Boundary terms in a cluster bound for the t–J model on the chain at n = 1/4

Spin-½ electrons move on an infinite one-dimensional lattice, and the operators c are projected so that no site is doubly occupied. The bonds are j–(j+1). Each site has two bonds.

  H = Σ_bonds [−t T_ij + J(S_i·S_j − (1/4) n_i n_j)],

with T_ij = Σ_σ (c†_iσ c_jσ + h.c.), n_i = n_i↑ + n_i↓ and S_i the spin at i. Here t = 1 and J = 0.3. There are n = 1/4 electrons per site, and e is the ground-state energy per site.

Take 6 consecutive sites, numbered 1 to 6. Which equalities between the means of equivalent operators raise its lower bound on e most, starting from equal weights?

Bounds are rounded outwards (lower ones down, upper ones up). Gaps and percentages come from the printed numbers.

Averaging a ground state over the lattice's symmetries keeps its energy and gives equivalent terms equal means. So if a cluster operator h has the same total coefficient, for each type of term, as one cell of H − μ Σ n_i, then e − 0.25μ = ⟨h⟩, which is at least the lowest level λ of h over all sectors of particle number and Sᶻ. Each bound has its own best μ, and a cluster's means refer to a mixture of the lowest states of h with the right density. The cluster has the bonds 12 23 34 45 56. Equal weights give
  h = −0.2(T_12 + T_23 + T_34 + T_45 + T_56) + 0.06(S_1·S_2 + S_2·S_3 + S_3·S_4 + S_4·S_5 + S_5·S_6) − 0.015(n_1 n_2 + n_2 n_3 + n_3 n_4 + n_4 n_5 + n_5 n_6) − μ[(1/6)(n_1 + n_2 + n_3 + n_4 + n_5 + n_6)],
and e ≥ −0.4893 at μ ≈ −1.55. The largest sector has 90 states. Some of the means that should agree are (uncertified)
  T_12 0.399, T_23 0.560, T_34 0.505;
  S_1·S_2 −0.001, S_2·S_3 −0.014, S_3·S_4 −0.027;
  n_1 n_2 0.002, n_2 n_3 0.019, n_3 n_4 0.036;
  n_1 0.135, n_2 0.306, n_3 0.309.

Upper bounds come from trial states. Uncorrelated sites, filled at random, have energy −3/640. A Fermi sea with one fixed spin direction on each site (a net spin of 0.12 per site) gives e ≤ −0.4501. Matrix-product states of bond dimension 16 and 40 give e ≤ −0.4526 and −0.4528. A gap is the distance from a lower bound to −0.4528, relative to the energy −3/640 + 0.4528 ≈ 0.4481 gained over the uncorrelated sites.

If operators F and G are equivalent in the lattice, a multiple of F − G may be added to h, and the best one forces ⟨F⟩ = ⟨G⟩. Below, operators are averaged over the permutations generated by (1 6)(2 5)(3 4). We write S_ij = ½ c†_i σ c_j + h.c. (σ being the Pauli matrices). For the five types of operator whose means disagree most, among simple ones on up to three orbitals, imposing just the most violated relation gives
  n_3 − n_1, with mean 0.174: e ≥ −0.4775;
  T_23 − T_12, with mean 0.161: e ≥ −0.4818;
  n_2 T_45 − n_1 T_34, with mean 0.112: e ≥ −0.4781;
  n_3 T_45 − n_1 T_23, with mean 0.089: e ≥ −0.4794;
  S_1·S_34 − S_2·S_45, with mean 0.084: e ≥ −0.4863.
Each step below makes such trials and keeps the best, reoptimizing all coefficients.
step | F | G | ⟨F⟩, ⟨G⟩ before | both after | lower bound | its rise as a share of the starting gap
1 | n_3 | n_1 | 0.309, 0.135 | 0.215 | −0.4775 | 32%
2 | T_12 | T_34 | 0.518, 0.363 | 0.473 | −0.4676 | 27%
3 | n_2 T_35 | n_3 T_46 | 0.055, 0.037 | 0.047 | −0.4669 | 1.9%
4 | T_34 | T_23 | 0.468, 0.458 | 0.464 | −0.4667 | 0.5%

Step 3 brings in operators that h did not contain. Rounded to three decimals, the final certificate, at μ = −1.523, adds to h
  0.318(n_3 − n_1) + 0.142(T_12 − T_34) + 0.053(n_2 T_35 − n_3 T_46) + 0.032(T_34 − T_23).
With 0, 1, 2, … electrons the lowest levels are about 0.00, −0.086, −0.086, −0.01, 0.20, 0.57, 1.30. The proved minimum gives e ≥ −0.0861 − 1.523 × 0.25 ≥ −0.4669. A separate certificate, not shown, has less rounded coefficients, and its own minimum over all particle numbers gives −0.4667.

Optimizing the weights of H's terms imposes 8 relations and gives −0.4667. Whole families add next to nothing to that. The trials were of T_ij, n_i n_j, S_i·S_j, n_k T_ij, S_k·S_ij, n_k n_i n_j and n_k S_i·S_j, alone and in combination.

The gap 0.0139 of the best bound splits among the terms of H by the difference of their uncertified means:
term | coefficient per site | mean in the bound | in the best trial state | part of the gap
T_ij | −1 | 0.4635 | 0.4499 | 0.0136
S_i·S_j | 0.3 | −0.0079 | −0.0067 | 0.0004
n_i n_j | −0.075 | 0.0105 | 0.0134 | −0.0002
These approximate parts add up to 0.0138.

Result: −0.4667 ≤ e ≤ −0.4528, a gap of 3.1%. The lower bound comes from the separate certificate for step 4.